Dicke model of 50 qubits with a diamagnetic term and a direct dipole coupling

N = 50 qubits with Pauli matrices X, Y, Z couple to an untruncated mode through q = a + a† and y = ΣXᵢ/√N. In units of a's quantum,
H = a†a + 0.25ΣZᵢ + 0.25q² + 0.2qy + 0.25y².
Enclose the ground energy E over all spin sectors, and ⟨q²⟩.

Bounds and percentage ranges are rounded outwards (lower ends down, upper ends up), and product states' energies are rounded up. Gaps and percentage errors come from the printed numbers.

With |A|² = A†A, a†a = |a − a†|²/4 + q²/4 − 1/2, so the commuting coordinates x = (q, y) have the potential xᵀKx/4, with K = [2, 0.4; 0.4, 1]. The qubits' splitting is Δ = 0.5. If their total spin were an oscillator (Holstein–Primakoff), the squared frequencies would be the eigenvalues of diag(1, 0.5)(K + diag(0, 0.5)), so z² − 2.75z + 1.42 = 0 and z ≈ 0.689, 2.06. The unrounded roots estimate E as (Σ√z − 1.5)/2 − 12.5 ≈ −12.117163. A product state with ⟨X⟩ = 0, and each mode in its best Gaussian state, gives E ≤ −12.04289. Ritz's method on 3321 permutation-symmetric states about it gives E ≤ −12.11680, a gain of C ≈ 0.0739.

From below, subtract |A|²/4 for one operator A on each mode and each qubit, as if the ground state were a Gaussian in x.
For a: A = (a − a†) + 1.4q + 0.17y. Its commutator leaves (1.4 − 1)/2 = 0.2.
For a qubit: A = −icY + 0.7(X − y/√50) + (0.12q + 1.2y)/√50. Its own X has the weight 0.7 + (1.2 − 0.7)/50 = 0.71, so c = 0.5/0.71 ≈ 0.704225 makes the commutator supply 0.25Z. In the sum over the group, Σ(X − y/√N)² = N − y² and its cross terms cancel, so the group costs 50(c² + 0.7²)/4 ≤ 12.32417.
Let W's rows be the linear forms in x that end each A. What is left of K is
K + diag(0, 0.7²) − WᵀW = [0.0256, 0.018; 0.018, 0.0211].
That is positive semidefinite, with the nonzero pivots 0.026, 0.0084, so E ≥ 0.2 − 12.32417 = −12.12417.

With more digits, and with parts of W left out:
restriction | lower bound | gap/C | time
no x in the mode's A (adiabatic) | −12.817 | 9.5 | 8 ms
W diagonal | −12.247 | 1.8 | 7 ms
no q in the qubits' A | −12.1214 | 0.062 | 7 ms
no y in the mode's A | −12.129 | 0.17 | 7 ms
no restriction | −12.11692 | 0.0016 | 7 ms
The oscillator estimate is too low by 0.32% to 0.50% of C.

Re-optimized squares give H + 0.01q² ≥ −12.10977 and H − 0.01q² ≥ −12.12415. Subtracting E ≤ −12.1168 and dividing shows 0.703 ≤ ⟨q²⟩ ≤ 0.735 in the ground state, where a's vacuum has 1.

With one thing changed, and C taken afresh in each row:
change | product state's energy (⟨X⟩ = 0) | oscillator estimate | E | gap/C
mode–qubit couplings × 0.25 | −12.04289 | −12.11033 | [−12.11007, −12.10994] | 0.0019
× 0.5 | −12.04289 | −12.11168 | [−12.11142, −12.11129] | 0.0019
× 0.75 | −12.04289 | −12.11395 | [−12.11370, −12.11357] | 0.0018
× 1.5 | −12.04289 | −12.12663 | [−12.12642, −12.12630] | 0.0014
× 2 | −12.04289 | −12.14066 | [−12.14050, −12.14038] | 0.0012
each N × 4 | −49.542893 | −49.617163 | [−49.617103, −49.617073] | 4.0e-4
each N × 20 | −249.5428932 | −249.6171634 | [−249.6171533, −249.6171453] | 1.1e-4